Bazley's bounds for two anyons with statistics parameter 2/5 in a trap, with van der Waals repulsion

Two anyons in a plane gain the phase exp(iπα), α = 2/5, on exchange, and their wavefunction vanishes at contact. They have H = ½(p₁² + p₂² + r₁² + r₂²) + V in oscillator units, with V = 200/r⁶ at distance r. E is the lowest level with relative angular momentum −2 + α and an unexcited centre of mass.

Bounds are rounded outwards (lower ones down, upper ones up). Gaps come from the printed numbers.

Write the state as f(r) times the free r^(8/5) exp(−r²/4). On f, H = 18/5 + K + V, and means ⟨…⟩ have the weight r^(21/5) exp(−r²/2). Here Krᵏ = k rᵏ − k(k + 16/5) rᵏ⁻², so Kr² = −52/5 + 2r². ⟨Krᵏ⟩ = 0 gives ⟨r²⟩ = 26/5, ⟨r⁴⟩ = 936/25, ⟨r⁶⟩ = 43056/125, ⟨r⁸⟩ = 2411136/625 and ⟨r¹⁰⟩ = 159134976/3125.

K has eigenfunctions f₀ = 1 and f₁ = 1 − (5/26)r², at 0 and 2, and ⟨f₁²⟩ = ⟨1 − (5/13)r² + (25/676)r⁴⟩ = 1 − 2 + 18/13 = 5/13. If P projects on the first n, Schwarz's inequality gives Bazley's V ≥ P(PV⁻¹P)⁻¹P. K plus this smaller operator is an n × n matrix with all other levels untouched, so its levels are lower bounds. V⁻¹ = r⁶/200 needs
⟨f₀|r⁶|f₀⟩ = ⟨r⁶⟩ = 43056/125
⟨f₀|r⁶|f₁⟩ = ⟨r⁶ − (5/26)r⁸⟩ = 43056/125 − 92736/125 = −9936/25
⟨f₁|r⁶|f₁⟩ = ⟨r⁶ − (5/13)r⁸ + (25/676)r¹⁰⟩ = 43056/125 − 185472/125 + 3060288/1625 = 241776/325.
Normalized, V⁻¹ ≈ [[1.722, −3.204], [−3.204, 9.671]], which is inverted before rounding.
n = 1 gives the level 200/(43056/125) ≈ 0.581 < 2, so E − 18/5 ≥ 0.580.
For n = 2, inverting and adding K gives [[1.514, 0.502], [0.502, 2.270]], with lowest eigenvalue 1.892 − √(0.378² + 0.502²) ≈ 1.264 < 4, so E − 18/5 ≥ 1.263.

Against the weight's r^(21/5), ⟨r⁻⁶⟩ diverges, so first-order theory gives no upper bound. Here are the bounds on E − 18/5, with gaps relative to V's shift of this level, about 1.44.
n | lower | below the final upper bound
1 | 0.580 | 60%
2 | 1.263 | 12%
4 | 1.403 | 2.5%
8 | 1.423 | 1.1%
16 | 1.43863 | 0.039%
32 | 1.439152 | 0.0025%
Inner projections and Rayleigh–Ritz on 24 powers of r, odd ones included and the trial ones starting at r (0.24 s), give 1.4391850 ≤ E − 18/5 ≤ 1.4391879. Altogether 5.0391850 ≤ E ≤ 5.0391879.